Cutting planes from counting electrons and coupling spins: one empty orbital and three lone pairs of the singlet [N]F

The singlet FN (SMILES [N]F). It lies along z. We keep 6 electrons in 6 localized RHF/cc-pVTZ orbitals, and freeze the other 10. Filled in the mean field: 1 = s(N), 2 = py(F), 3 = px(N). Empty: 4 = py(N), 5 = outer px(N), 6 = outer s(N). Outer orbitals lie beyond the valence shells.

H = Σ h_pq E_pq + ½ Σ (pq|rs)(E_pq E_rs − δ_qr E_ps), where E_pq = a_p†a_q + b_p†b_q, and a and b annihilate up and down electrons. Our bounds are for this finite model, defined by these rounded integrals, with h_pq = h_qp, (pq|rs) = (qp|rs) = (rs|pq) and all others zero. All energies are in millihartree.
h11 = −3524, h22 = −3013, h33 = −3167, h44 = −3153, h55 = −1805, h66 = −1723, h16 = −528, h24 = −152, h35 = −593
(11|11) = 736, (11|22) = 352, (11|33) = 667, (11|44) = 658, (11|55) = 582, (11|66) = 620, (22|22) = 814, (22|33) = 384, (22|44) = 448, (22|55) = 343, (22|66) = 319, (33|33) = 705, (33|44) = 629, (33|55) = 606, (33|66) = 580, (44|44) = 694, (44|55) = 552, (44|66) = 559, (55|55) = 565, (55|66) = 534, (66|66) = 561
(12|12) = 9, (13|13) = 128, (14|14) = 122, (15|15) = 36, (16|16) = 121, (23|23) = 4, (24|24) = 79, (25|25) = 2, (26|26) = 3, (34|34) = 34, (35|35) = 146, (36|36) = 48, (45|45) = 15, (46|46) = 31, (56|56) = 96
(11|16) = 172, (11|24) = 89, (11|35) = 180, (22|16) = 37, (22|24) = −139, (22|35) = 39, (33|16) = 157, (33|24) = 77, (33|35) = 189, (44|16) = 149, (44|24) = 72, (44|35) = 169, (55|16) = 141, (55|24) = 63, (55|35) = 168, (66|16) = 141, (66|24) = 70, (66|35) = 150
(12|14) = 31, (12|26) = −1, (12|46) = 4, (13|15) = 34, (13|36) = 33, (13|56) = 100, (14|46) = 19, (15|36) = 41, (15|56) = 25, (16|24) = 30, (16|35) = 116, (23|34) = 10, (23|45) = 2, (24|35) = 37, (25|34) = 1, (25|45) = 4, (26|46) = 8, (34|45) = 11, (36|56) = 24

How far can a lower bound on the energy E of the lowest singlet be raised by linear inequalities that can be derived by hand, with no new matrix conditions? The variational 2-RDM (two-electron reduced density matrix) lower bound, or bootstrap, is a semidefinite program. Its unknowns are the one- and two-body moments (expectation values), and it minimizes ⟨H⟩ under conditions that the true state meets. The moments that it finds, the minimizer, need not be those of any state. They can be taken real, and averaged over spin rotations and the changes of orbitals' signs that leave H unchanged. We start with the sum rules ⟨N⟩ = 6, ⟨E_pq N⟩ = 6⟨E_pq⟩ and ⟨S²⟩ = 0, and with ⟨O†O⟩ ≥ 0 for every O that removes two electrons (the P condition), adds two (Q) or moves one (G). At each step we try several further conditions, and keep the cheapest that gains at least nine tenths as much as the best.

For orbital 1, say, α1 = a1†a1, β1 = b1†b1, α1′ = 1 − α1, n1 = E11, m1 = 2 − n1, S1 is its spin, and z1 and s1 project on zero and single occupation. A configuration lists the number of electrons in each orbital. The upper bound comes from a truncated configuration-interaction (CI) trial state, here multireference CISD (up to two electrons moved from 222000, 220200 or 022200), at −11876.304. Its main configurations, with their weights rounded down, are 222000 95.7%, 220200 1.7%, 022200 0.95%, 121011 0.43%, 220020 0.33%, 202200 0.31%. We build several such states with the help of full CI, which is affordable here, and pick one with a small error. Full CI also guides the search, by showing how much is left to gain. Numbers are computed in floating point unless they are called proved. Proved bounds are rounded outwards. Unproved energies and gains can be off by 1 in their last digit, as we round them so that they add up. Working uses the printed numbers, an expectation value given without working uses the unrounded moments, and a 0 may be a small number rounded.

Step 1. P, Q and G give −11878.974, which leaves a gap of 2.670. We show a few of the moments, rounded, in units of 10⁻⁴. We mostly pick ones that differ a lot from the trial state's, or that a test below depends on.
moment | meaning | trial state | minimizer
m1 | holes in s(N) | 270 | 263
z1 | s(N) empty | 110 | 128
m1n4 | holes in s(N) times electrons in py(N) | 394 | 458
m1n6 | holes in s(N) times electrons in outer s(N) | 99 | 188
n4n5 | electrons in py(N) times electrons in outer px(N) | 18 | 129
S3·S4 | spin correlation of px(N) and py(N) | 1 | −24
E51E63 | electrons from s(N) to outer px(N) and from px(N) to outer s(N) | 64 | −214
Against the trial state, the minimizer changes the terms of H that move no electrons by +5.18. Among the others, it saves most on moving two electrons from s(N) and px(N) to outer px(N) and outer s(N) (−3.93), then a pair from s(N) to outer s(N) (−1.47), then a pair from s(N) to py(N) (−1.26).
With K = n4 + n5 + n6 electrons excited, ⟨K(K − 1)⟩/⟨K⟩ would be 1 for double excitations alone. It is 1.00 in the trial state and 1.40 in the minimizer, whose excitations come in larger bunches.

To find the numbered tests, we scan thousands of simple inequalities at the minimizer, and pick a few that it breaks, favouring short ones with a large estimated gain. For contrast, we sometimes add one that it meets.

(1) The spin of outer px(N) can couple to s(N) only while that holds one electron, and S1·S5 is −¾ in a singlet and ¼ in a triplet. So S1·S5 ≤ ¼ s1.
⟨¼ s1 − S1·S5⟩ = ¼(8) − 10 = −8, which is impossible. The trial state gives 1.6. Mixing in 8/9.6 ≈ 83% of the trial state would repair it, so alone it can close at most that much of the gap.

(2) The spin of s(N) can't pair fully with px(N) and outer s(N) at once. They have spin j ≤ 1, and its product with a spin ½ is at least −(j + 1)/2. So S1·(S3 + S6) ≥ −s1.
⟨s1 + S1·S3 + S1·S6⟩ = 8 + (−13) + (−11) = −16, which is impossible. The trial state gives 1.7.

(3) X = β4 + α6 − α1′ takes integer values, so X(X − 1) ≥ 0.
⟨½X(X − 1)⟩ = ⟨α1′ − α1′β4 − α1′α6 + β4α6⟩ = 132 − 117 − 51 + 18 = −18, which is impossible. The trial state gives 4.4. So alone it can close at most 18/22.4 ≈ 80% of the gap.

(4) Let T = S1 + S2 + S3, the spin of s(N), py(F) and px(N), and X = s3 − s1 − s2. If just 3 is singly occupied, X = 1 and a spin is left over, so T² ≥ ¾. Otherwise X ≤ 0. So T² ≥ ¾X.
⟨T² − ¾X⟩ = ⟨(3/2) s1 + (3/2) s2 + 2 S1·S2 + 2 S1·S3 + 2 S2·S3⟩ = (3/2)(8) + (3/2)(42) + 2(0) + 2(−13) + 2(−20) = 9, so it holds. The trial state gives 78.

A condition's cost is its number of Lagrange multipliers: one for an equation or inequality, and r(r + 1)/2 for each spin block with r rows, which makes 2034 for P, Q and G. Its gain is the rise in the bound when we add it and solve again.
condition | cost | gain
(1) alone | 1 | 0.091
(2) alone | 1 | 0.238
(3) alone | 1 | 0.170
(1), (2) and (3) | 3 | 0.341
(1) for every choice of orbitals | 30 | 0.119
(2) for every choice of orbitals | 60 | 0.238
(3) for every choice of orbitals | 60 | 0.171
(4) for every choice of orbitals | 60 | 0.000
We keep (1), (2) and (3), and the gap falls to 2.329.

Step 2. The unit is now 10⁻⁵.
moment | meaning | trial state | minimizer
z2 | py(F) empty | 329 | 396
m1m3 | holes in s(N) times holes in px(N) | 486 | 1349
m1n6 | holes in s(N) times electrons in outer s(N) | 988 | 1806
n4n6 | electrons in py(N) times electrons in outer s(N) | 87 | 731
E51E63 | electrons from s(N) to outer px(N) and from px(N) to outer s(N) | 636 | −1134
⟨K(K − 1)⟩/⟨K⟩ is 1.31, against 1.00 in the trial state.

(5) W = 2 S2·S4 + S2·S3 vanishes unless py(F) has an unpaired electron. If only orbital 4 has one too, W ≥ −3/2, and if only 3 has, W ≥ −¾. If both have, W is ¾ in the quartet and −¾ ± ½√3 in the doublets. So, rounding down, W ≥ −(13/8) s2.
⟨(13/8) s2 + 2 S2·S4 + S2·S3⟩ = (13/8)(343) + 2(−252) + (−112) ≈ −59, which is impossible. The trial state gives 32. So alone it can close at most 59/91 ≈ 65% of the gap.

(6) X = α1′ + β5 − α6 takes integer values, so X(X − 1) ≥ 0.
⟨½X(X − 1)⟩ = ⟨α6 + α1′β5 − α1′α6 − β5α6⟩ = 495 + 199 − 495 − 250 = −51, which is impossible. The trial state gives 57. So alone it can close at most 51/108 ≈ 47% of the gap.

condition | cost | gain
(5) alone | 1 | 0.012
(6) alone | 1 | 0.046
(5) and (6) | 2 | 0.052
(6) for every choice of orbitals | 60 | 0.055
(4) for every choice of orbitals | 60 | 0.000
(5) for every choice of orbitals | 120 | 0.012
We keep (5) and (6), and the gap falls to 2.277.

Step 3.
moment | meaning | trial state | minimizer
z1 | s(N) empty | 1100 | 1237
m1m3 | holes in s(N) times holes in px(N) | 486 | 1359
m1n6 | holes in s(N) times electrons in outer s(N) | 988 | 1746
n4n5 | electrons in py(N) times electrons in outer px(N) | 184 | 935
E51E63 | electrons from s(N) to outer px(N) and from px(N) to outer s(N) | 636 | −497
⟨K(K − 1)⟩/⟨K⟩ is 1.33, against 1.00 in the trial state.

(7) X = α4 + α6 − α1′ takes integer values, so X(X − 1) ≥ 0.
⟨½X(X − 1)⟩ = ⟨α1′ − α1′α4 − α1′α6 + α4α6⟩ = 1342 − 1046 − 484 + 160 = −28, which is impossible. The trial state gives 44. So alone it can close at most 28/72 ≈ 39% of the gap.

(8) W = 3 S1·S6 − 5 S1·S5 vanishes unless s(N) has an unpaired electron. If only orbital 6 has one too, W ≥ −9/4, and if only 5 has, W ≥ −5/4. If both have, W is −½ in the quartet and −3 or 4 in the doublets. So W ≥ −3 s1.
⟨3 s1 + 3 S1·S6 − 5 S1·S5⟩ = 3(210) + 3(−142) − 5(52) = −56, which is impossible. The trial state gives 107. So alone it can close at most 56/163 ≈ 34% of the gap.

A triangle inequality says that the probabilities of an occupation pattern on three spin orbitals and of its opposite have a nonnegative sum.
condition | cost | gain
(7) alone | 1 | 0.032
(8) alone | 1 | 0.013
(7) and (8) | 2 | 0.040
(7) for every choice of orbitals | 20 | 0.032
(4) for every choice of orbitals | 60 | 0.000
(8) for every choice of orbitals | 120 | 0.013
all triangle inequalities | 440 | 0.041
We keep (7) and (8), and the gap falls to 2.237.

Step 4.
moment | meaning | trial state | minimizer
z2 | py(F) empty | 329 | 396
m1m3 | holes in s(N) times holes in px(N) | 486 | 1307
n4n6 | electrons in py(N) times electrons in outer s(N) | 87 | 743
S3·S4 | spin correlation of px(N) and py(N) | 8 | −67
E51E63 | electrons from s(N) to outer px(N) and from px(N) to outer s(N) | 636 | −776
Against the trial state, the minimizer changes the terms of H that move no electrons by +4.28. Among the others, it saves most on moving two electrons from s(N) and px(N) to outer px(N) and outer s(N) (−2.46), then a pair from s(N) to outer s(N) (−1.32), then a pair from px(N) to outer px(N) (−1.25).
⟨K(K − 1)⟩/⟨K⟩ is 1.31, against 1.00 in the trial state.

(9) X = β2′ + β3′ + α4 − α2′ − β4 takes integer values, so X(X − 1) ≥ 0.
⟨½X(X − 1)⟩ = ⟨α2′ + β4 − α2′β2′ − α2′β3′ + β2′β3′ − α2′α4 + β2′α4 + α2′β4 − β2′β4 + β3′α4 − β3′β4 − α4β4⟩ = 567 + 3148 − 396 − 104 + 75 − 565 + 396 + 396 − 565 + 1895 − 1940 − 2960 = −53, which is impossible. The trial state gives 1.2.

condition | cost | gain
(9) alone | 1 | 0.037
(9) for every choice of orbitals | 60 | 0.040
(4) for every choice of orbitals | 60 | 0.000
all triangle inequalities | 440 | 0.010
We keep (9) alone, and the gap falls to 2.200.

Step 5. The unit is now 10⁻⁴.
moment | meaning | trial state | minimizer
m1m3 | holes in s(N) times holes in px(N) | 49 | 134
m2n5 | holes in py(F) times electrons in outer px(N) | 16 | 40
m3n5 | holes in px(N) times electrons in outer px(N) | 194 | 251
n4n5 | electrons in py(N) times electrons in outer px(N) | 18 | 93
E51E63 | electrons from s(N) to outer px(N) and from px(N) to outer s(N) | 64 | −106
⟨K(K − 1)⟩/⟨K⟩ is 1.32, against 1.00 in the trial state.

(10) X = α2′ + β3′ − β5 takes integer values, so X(X − 1) ≥ 0.
⟨½X(X − 1)⟩ = ⟨β5 + α2′β3′ − α2′β5 − β3′β5⟩ = 74 + 8 − 12 − 73 = −3, which is impossible. The trial state gives 4.4. So alone it can close at most 3/7.4 ≈ 41% of the gap.

condition | cost | gain
(10) alone | 1 | 0.020
(10) for every choice of orbitals | 60 | 0.020
(4) for every choice of orbitals | 60 | 0.000
all triangle inequalities | 440 | 0.035
The last addition has raised the gain of all triangle inequalities from 0.010 to 0.035. We keep all triangle inequalities, and the gap falls to 2.165.

Erdahl's T1 condition is ⟨O†O + OO†⟩ ≥ 0 for any sum O of products of three annihilators. The three-body terms cancel. T2 is like T1, but for products of a creator followed by two annihilators. T2′ extends T2 by letting each of its two squares add its own single annihilators, on any of the same orbitals, to O.
These five additions cost 448, and close 19% of the gap. Leaving out each addition in turn would lose 0.000, 0.000, 0.021, 0.062 and 0.035. So (1), (2) and (3), for one, could now be dropped. For comparison, P, Q and G would leave 1.184 with all of T1 at a cost of 2695, or 0.384 with all of T2′ at a cost of 30201. On top of all of T2′, our inequalities would add next to nothing.

For the conditions that we kept, the Lagrange multipliers write H as a constant plus terms with nonnegative expectation values (a sum-of-squares certificate, too long to print). Rounding them and the trial state, checking in exact arithmetic and rounding the result outwards proves −11878.469 ≤ E ≤ −11876.303.
Evaluating the certificate in the trial state shows where the remaining gap is, rounded so as to add up: 0.327 in P, 0.261 in Q, 1.258 in G, 0.003 in (1), (2) and (3), 0.038 in (5) and (6), 0.077 in (7) and (8), 0.002 in (9) and 0.199 in all triangle inequalities. Full CI gives −11876.636, so 0.332 of the gap is the trial state's own error.